Bose–Bose mixture on the fishbone chain at filling 1/2 + 1/4

Each site of the infinite fishbone chain (a backbone of A sites, each with two B sites hanging from it) holds any number of bosons a and b, with n = n_a + n_b. An A site (1/3 of all) has 2 backbone bonds and 2 side bonds, and a B site has 1 side bond.
H = −Σ_backbone K_ij − 2 Σ_side K_ij + Σ u_i, with K_ij = a_i†a_j + b_i†b_j + h.c. and u = 8n_a(n_a − 1) + 8n_b(n_b − 1) + 24n_a n_b.
Bound e, the lowest energy per site at mean density ⟨n_a⟩ = 1/2 and ⟨n_b⟩ = 1/4.

Bounds and percentage ranges are rounded outwards (lower ends down, upper ends up). Gaps and other percentages come from the printed numbers.

Anderson's bound writes H as a sum of overlapping cluster Hamiltonians h, each at least its lowest level. A chemical potential handles the density: replacing u by v = u − 0.7n shifts e by −0.525. Each h conserves N = Σ n, so small N can be diagonalized (levels at or near the minimum are rounded down, to certified floors). For the tail of large N, h is bounded by a sum of one-site floors, since ±K_ij ≤ n_i + n_j, and minimizing over the composition gives u ≥ 8n² − 8n.
A backbone bond has h = −K₁₂ + (1/6)(v₁ + v₂). On |a, b⟩, |ab, 0⟩ (symmetrized) it is [−7/30, −2; −2, 113/30]. For N = 0…2 the lowest levels, with their (N_a, N_b), are 0, −1.117 (1, 0), −1.3038 (2, 0). For whole n the floor is (4/3)n² − 2.45n ≥ 2n − 107/30 on each end, so h ≥ 2N − 107/15, which is at least −1.1334 from N = 3 on.
A side bond, from A to B, has h = −2K₁₂ + (1/3)v₁ + v₂. On |0, ab⟩, |b, a⟩, |a, b⟩, |ab, 0⟩ it is [22.6, −2, −2, 0; −2, −14/15, 0, −2; −2, 0, −14/15, −2; 0, −2, −2, 113/15]. For N = 0…2 the lowest levels, with their (N_a, N_b), are 0, −2.48 (1, 0), −2.4891 (2, 0). For whole n the floor is (8/3)n² − 4.9n ≥ 5n − 137/15 on A and 8n² − 10.7n ≥ 5n − 7.7 on B, so h ≥ 5N − 101/6, which is at least −1.8334 from N = 3 on.
So e ≥ 0.525 + 1/3 × (−1.3038) + 2/3 × (−2.4891) ≥ −1.569.

For the star of bonds around an A site, let h be 0.89u − 1.05n at the centre, plus the mean of 0.11u + 0.26n − K over its 2 backbone neighbours, plus the mean of 2u − 1.58n − 4K over its 2 side neighbours. For N = 0…6 the lowest levels, with their (N_a, N_b), are 0, −3.818 (1, 0), −5.468 (2, 0), −5.767 (3, 0), −5.762 (4, 0), −5.385 (5, 0), −4.567 (6, 0), and none is below −3.400 from there to N = 10. For whole n the floor is 7.12n² − 13.17n ≥ 3n − 9.05 on the centre, 0.44n² − 0.81n ≥ 3n − 8.2 on each of 2 tips and 8n² − 10.79n ≥ 3n − 5.79 on each of 2 tips, so h ≥ 3N − 37.03, which is at least −4.03 from N = 11 on. The stars add up to H with u replaced by u − 0.79n, so e ≥ 0.5925 + 1/3 × (−5.767) ≥ −1.330.

Trial states bound e from above. The best Gutzwiller product of one-site states that was found without phase separation has probabilities P(0), P(1), … ≈ 0.314, 0.645, 0.040, 0.001, <0.001, … with |⟨a⟩| = 0.57 and |⟨b⟩| = 0.37 on A, and 0.247, 0.745, 0.008, <0.001, … with |⟨a⟩| = 0.44 and |⟨b⟩| = 0.31 on B. From its unrounded amplitudes, on-site energy 0.3522 and hopping −1.2887 give e ≤ −0.936. Products of clusters of 2 and 1 sites, holding 1/2 of the side bonds, give −1.027. Matrix-product states of bond dimension 2, 4, 8 and 12 give −1.137, −1.179, −1.205 and −1.241. Separating the species, each at density 3/4, in a matrix-product state, gives 2/3 × (−1.246) + 1/3 × (−1.246), or e ≤ −1.246.

In the table, a cluster's bonds first have equal weights within a class, each with its share of its ends. Then each u, n_a, n_b and bond gets its own weight. The chemical potential is optimized for every entry. Sectors up to the listed N are certified one by one, on symmetric states, which hold the lowest level by Perron–Frobenius. Gaps from the reweighted bounds to −1.246 are relative to T = 1.66, the size of the hopping energy in the phase-separated state.
clusters | sites | N ≤ | states in the largest sector | e ≥ (equal) | e ≥ (reweighted) | gap | seconds
bonds | 2, 2 | 18 | 100 | −1.566 | −1.542 | 18% | 2
pairs of adjacent bonds of one class | 3, 3 | 6 | 52 | −1.458 | −1.440 | 12% | 0.3
stars | 5 | 10 | 4556 | −1.345 | −1.329 | 5.0% | 5
sections 2 sites long | 6 | 10 | 9588 | −1.300 | −1.300 | 3.3% | 5

At the optimum the 6-site cluster has N = 4 and 5 with weights 0.50 and 0.50. Thus −1.300 ≤ e ≤ −1.246, and the Gutzwiller bound is too high by 18% to 22% of T.

With the hopping scaled by s, using reweighted pairs of adjacent bonds of one class:
s | e ≥ | Gutzwiller e ≤
1/4 | −0.270 | −0.178
1/2 | −0.607 | −0.389
3/4 | −0.997 | −0.639
5/4 | −1.931 | −1.284
3/2 | −2.464 | −1.681
2 | −3.626 | −2.602
As e is concave in s, the true hopping energy at s = 1 is at least (−3.626 + 1.246)/1 = −2.38 and at most (−1.246 + 0.27)/0.75 < −1.301.